Handy–Bessis bounds for the potential 1/r⁸ − 6/r (four dimensions, ℓ = 0)

A particle in four dimensions has H = ½p² + V(r), with V = 1/r⁸ − 6/r and ħ = m = 1. Its angular momentum is ℓ = 0. The continuous spectrum starts at 0. Bound the lowest level of this sector, E₀.

Bounds, including derived ones, are rounded outwards (lower ones down, upper ones up). Widths and widening factors come from the printed numbers.

The reduced radial function u obeys −0.5u″ + Uu = Eu, with U = r⁻⁸ + 0.375r⁻² − 6r⁻¹, and vanishes at the origin faster than any power. The lowest state has no node, so μₜ = ∫rᵗu dr are the moments of a positive measure. For a test function h, (H − E)h = R with
  R = −0.5h″ + (−6r⁻¹ + 0.375r⁻² + r⁻⁸ − E)h.
At E = E₀, ∫Ru dr = 0. Taking h = rᵗ for any integer t gives
  −Eμₜ − 6μₜ₋₁ − 0.125(2t + 1)(2t − 3)μₜ₋₂ + μₜ₋₈ = 0
With μ₀ = 1, in terms of E, μ₁, μ₋₁, μ₋₂, μ₋₃ and μ₋₄,
  μ₋₈ = E + 6μ₋₁ − 0.375μ₋₂
  μ₋₉ = Eμ₋₁ + 6μ₋₂ + 0.625μ₋₃
  μ₋₇ = 6 + Eμ₁ − 0.375μ₋₁
  μ₋₁₀ = Eμ₋₂ + 6μ₋₃ + 2.625μ₋₄

Their Hankel matrix must be positive, also when weighted by r. Where that fails, some h has R > 0, which the integral above forbids at E₀. At E = −2.86,
  h = r⁷ − 40r⁶ + 1000r⁵ − 11000r⁴ + 60600r³ − 176000r² + 259000r − 161200 + 35300r⁻¹
  h″ = 42r⁵ − 1200r⁴ + 20000r³ − 132000r² + 363600r − 352000 + 70600r⁻³
  R = 2.86r⁷ − 120.4r⁶ + 3079.375r⁵ − 36875r⁴ + 229691r³ − 805085r² + 1637665r − 1905032 + 1165284r⁻¹ − 272290r⁻² − 21062.5r⁻³ − 11000r⁻⁴ + 60600r⁻⁵ − 176000r⁻⁶ + 259000r⁻⁷ − 161200r⁻⁸ + 35300r⁻⁹
R is positive for r > 0, with minimum 34 at r ≈ 1.28. As h > 0 too, the local energy E + R/h exceeds E, and E₀ > −2.86 (Barta).
At E = −2,
  h = r⁷ − 30r⁶ + 360r⁵ − 2180r⁴ + 6900r³ − 10400r² + 5400r − 700 + 100r⁻¹
  h″ = 42r⁵ − 900r⁴ + 7200r³ − 26160r² + 41400r − 20800 + 200r⁻³
  R = 2r⁷ − 66r⁶ + 879.375r⁵ − 6081.25r⁴ + 23415r³ − 49937.5r² + 55087.5r − 27300 + 6426r⁻¹ − 892.5r⁻² + 297.5r⁻³ − 2180r⁻⁴ + 6900r⁻⁵ − 10400r⁻⁶ + 5400r⁻⁷ − 700r⁻⁸ + 100r⁻⁹
R is positive for r > 0, with minimum 30 at r ≈ 2.54. Here h changes sign at r ≈ 0.715 and 3.65. Kept only where h < 0, so that hR < 0, the test function is a trial state of energy below E, so E₀ < −2.
The table has the best bounds found as more moments are used, each with an exactly checked h. Diagonalization guides the search for E. The interval's width is relative to the first excitation energy in this sector, E₁ − E₀ ≈ 1.32.

moments | matrix size | E₀ | width | seconds
r⁻⁵ to r³ | 5 | ≥ −7.75 | — | 0.02
r⁻⁶ to r⁴ | 6 | ≥ −4.02 | — | 0.02
r⁻⁷ to r⁵ | 7 | [−4.02, −1.15] | 2.2 | 0.05
r⁻⁸ to r⁶ | 8 | [−3.27, −1.30] | 1.5 | 0.05
r⁻⁹ to r⁷ | 9 | [−2.81, −2.24] | 0.43 | 0.05
r⁻¹¹ to r⁹ | 11 | [−2.691, −2.673] | 0.014 | 0.08
r⁻¹³ to r¹¹ | 13 | [−2.6842, −2.6794] | 0.0036 | 0.1
r⁻¹⁵ to r¹³ | 15 | [−2.68215, −2.68170] | 3.4×10⁻⁴ | 0.2
r⁻¹⁷ to r¹⁵ | 17 | [−2.682067, −2.682011] | 4.2×10⁻⁵ | 0.3
r⁻²¹ to r¹⁹ | 21 | [−2.6820292, −2.68202805] | 8.7×10⁻⁷ | 0.5

With moments from r⁻¹¹ to r⁹: leaving out the matrix weighted by r widens the interval to [−2.81, −2.673], by a factor of 7.6.

E₀ is concave in the coefficient of r⁻¹ in V, with slope ⟨r⁻¹⟩. The same method gives E₀ ≥ −2.7456796 at −6.1 and E₀ ≥ −2.6187332 at −5.9. The chords to E₀ ≤ −2.68202805 at −6 put ⟨r⁻¹⟩ in [0.6329, 0.6366], and diagonalization gives 0.6347.

Let E* be the lowest level for ℓ = 1. With test functions h,
  R = −0.5h″ + (−6r⁻¹ + 1.875r⁻² + r⁻⁸ − E)h
  −Eμₜ − 6μₜ₋₁ − 0.125(2t + 3)(2t − 5)μₜ₋₂ + μₜ₋₈ = 0
  μ₋₈ = E + 6μ₋₁ − 1.875μ₋₂
  μ₋₉ = Eμ₋₁ + 6μ₋₂ − 0.875μ₋₃
  μ₋₇ = 6 + Eμ₁ − 1.875μ₋₁
At E = −2.6,
  h = r⁶ − 16r⁵ + 100r⁴ − 295r³ + 400r² − 180r + 27
  h″ = 30r⁴ − 320r³ + 1200r² − 1770r + 800
  R = 2.6r⁶ − 47.6r⁵ + 342.875r⁴ − 1237r³ + 2397.5r² − 2536.125r + 1500.2 − 499.5r⁻¹ + 51.625r⁻² − 16r⁻³ + 100r⁻⁴ − 295r⁻⁵ + 400r⁻⁶ − 180r⁻⁷ + 27r⁻⁸
R is positive for r > 0, with minimum 1.7 at r ≈ 1.16. Also h > 0, so E* > −2.6.
Moments from r⁻²¹ to r¹⁹ put E* in [−2.09038729, −2.09038663], and E* − E₀ in [0.59164076, 0.59164257].